Partition function of an Ising spin glass on the Möbius–Kantor graph

Spins σ = ±1 on sites a to p have H = −ΣJσσ′ over 24 bonds.
J = 1: ab, af, bc, cd, ij, in, kl, lm
J = −1: ap, de, fg, gh, gl, jk, kp, no
J = 2: bm, do, ej, hi, mn
J = −2: ch, ef, op
Bound ln Z at kT = 3.

Bounds are rounded outwards (lower ones down, upper ones up), and the gaps between them come from the printed numbers.

As a trial state, keep only the tree af, bm, cd, ch, de, do, ef, ej, gl, hi, jk, kl, lm, mn, op. Correlations multiply along it, with t₁ = tanh(1/3) = 0.3215 and t₂ = tanh(2/3) = 0.5828, so the other bonds' J⟨σσ⟩ are: ab via fejklm, t₁⁴t₂³; ap via fedo, t₁²t₂³; bc via mlkjed, t₁⁵t₂²; fg via ejkl, t₁³t₂²; gh via lkjedc, −t₁⁵t₂²; ij via hcde, t₁²t₂³; in via hcdejklm, −t₁⁵t₂⁴; kp via jedo, t₁²t₂³; no via mlkjed, −t₁⁴t₂³. Gibbs–Bogoliubov adds (t₁³t₂² + 3t₁²t₂³ − t₁⁵t₂⁴)/T to 16 ln 2 + 7 ln cosh(1/3) + 8 ln cosh(2/3), so ln Z ≥ 13.156. Retuning the tree's correlations gives 13.160, with de moving most, to −0.39.

If a random tree contains each bond with probability ρ, then H is the mean of tree models with couplings J/ρ, and convexity bounds ln Z from above. With the two trees
ab, af, bm, ch, de, ef, ej, fg, hi, ij, in, kp, lm, no, op
ap, bc, bm, cd, ch, do, ef, ej, gh, gl, hi, jk, kl, mn, op
equally likely, ln Z ≤ 16 ln 2 + 14 ln cosh(2/3) + ln cosh(4/3) ≤ 14.703. Weighting all spanning trees by Π|J| makes ρ = |J| times the effective resistance: it runs from about 0.54 on de to about 0.74 on mn. The unrounded values give 14.712.

Any n sites can hold Σρ ≤ n − 1, and within that limit the best ρ evens out |J|/ρ. The densest part is the whole graph, with Σ|J| = 32 for 15 tree bonds. So ln Z ≤ 16 ln 2 + 15 ln cosh(32/45) ≤ 14.601, whatever the signs.

Splitting Z by the relative signs of some spins merges them into one, which feels the sum of their fields. Each line bounds one branch's ln Z with its own best ρ, after any constant ΣJσσ′/T among the merged spins.
d = p: field −a + c − e − k; 15 ln 2 + 13 ln cosh(9/13) + ln cosh(1/3) ≤ 13.3461
d = −p: field a + c − e + k + 4o; 15 ln 2 + ln cosh(4/3) + 13 ln cosh(28/39) ≤ 14.2015
d = p = b: field 2c − e − k + 2m; 14 ln 2 + 5 ln cosh(11/15) + 6 ln cosh(13/18) + 2 ln cosh(1/3) ≤ 12.498
d = p = −b: field −2a − e − k − 2m; 14 ln 2 + 11 ln cosh(23/33) + ln cosh(2/3) + ln cosh(1/3) ≤ 12.446
d = −p = b: field 2a + 2c − e + k + 2m + 4o; 14 ln 2 + ln cosh(4/3) + 2 ln cosh(5/6) + 3 ln cosh(7/9) + 7 ln cosh(16/21) ≤ 13.728
d = −p = −b: field −e + k − 2m + 4o; 14 ln 2 + ln cosh(4/3) + 2 ln cosh(5/6) + 9 ln cosh(2/3) + ln cosh(1/3) ≤ 12.960
The table sums Z over these branches and those of further splits, giving each its own retuned tree for the lower bound. The spins are picked greedily for the upper bound, in an untimed search. Gaps are relative to ln Z − 16 ln 2, which by enumeration is 2.536.
spins merged | ln Z ≥ | ln Z ≤ | gap | time
dp | 13.197 | 14.556 | 54% | 0.2 s
dpb | 13.317 | 14.438 | 44% | 0.2 s
dpbn | 13.372 | 14.254 | 35% | 0.5 s
dpbnj | 13.487 | 13.988 | 20% | 0.7 s
dpbnjf | 13.523 | 13.930 | 16% | 1 s
dpbnjfh | 13.600 | 13.718 | 4.7% | 1 s
dpbnjfhl | 13.626 | 13.627 | 0.039% | 0.6 s

Of 24 rings of 6 bonds, 10 are frustrated. Enumeration gives the levels −26 (×4), −24 (×16), −22 (×32), −20 (×92), … and ln Z = 13.626. Bethe's choice ρ = 1 gives 13.623, which the bounds already show to be too low. At other temperatures, without branching, ln Z is bounded as follows.
T | tree ≥ | exact | reweighted ≤
12 | 11.22 | 11.26 | 11.33
6 | 11.62 | 11.75 | 12.02
3/2 | 19.31 | 20.01 | 22.88
3/4 | 36.13 | 36.34 | 43.42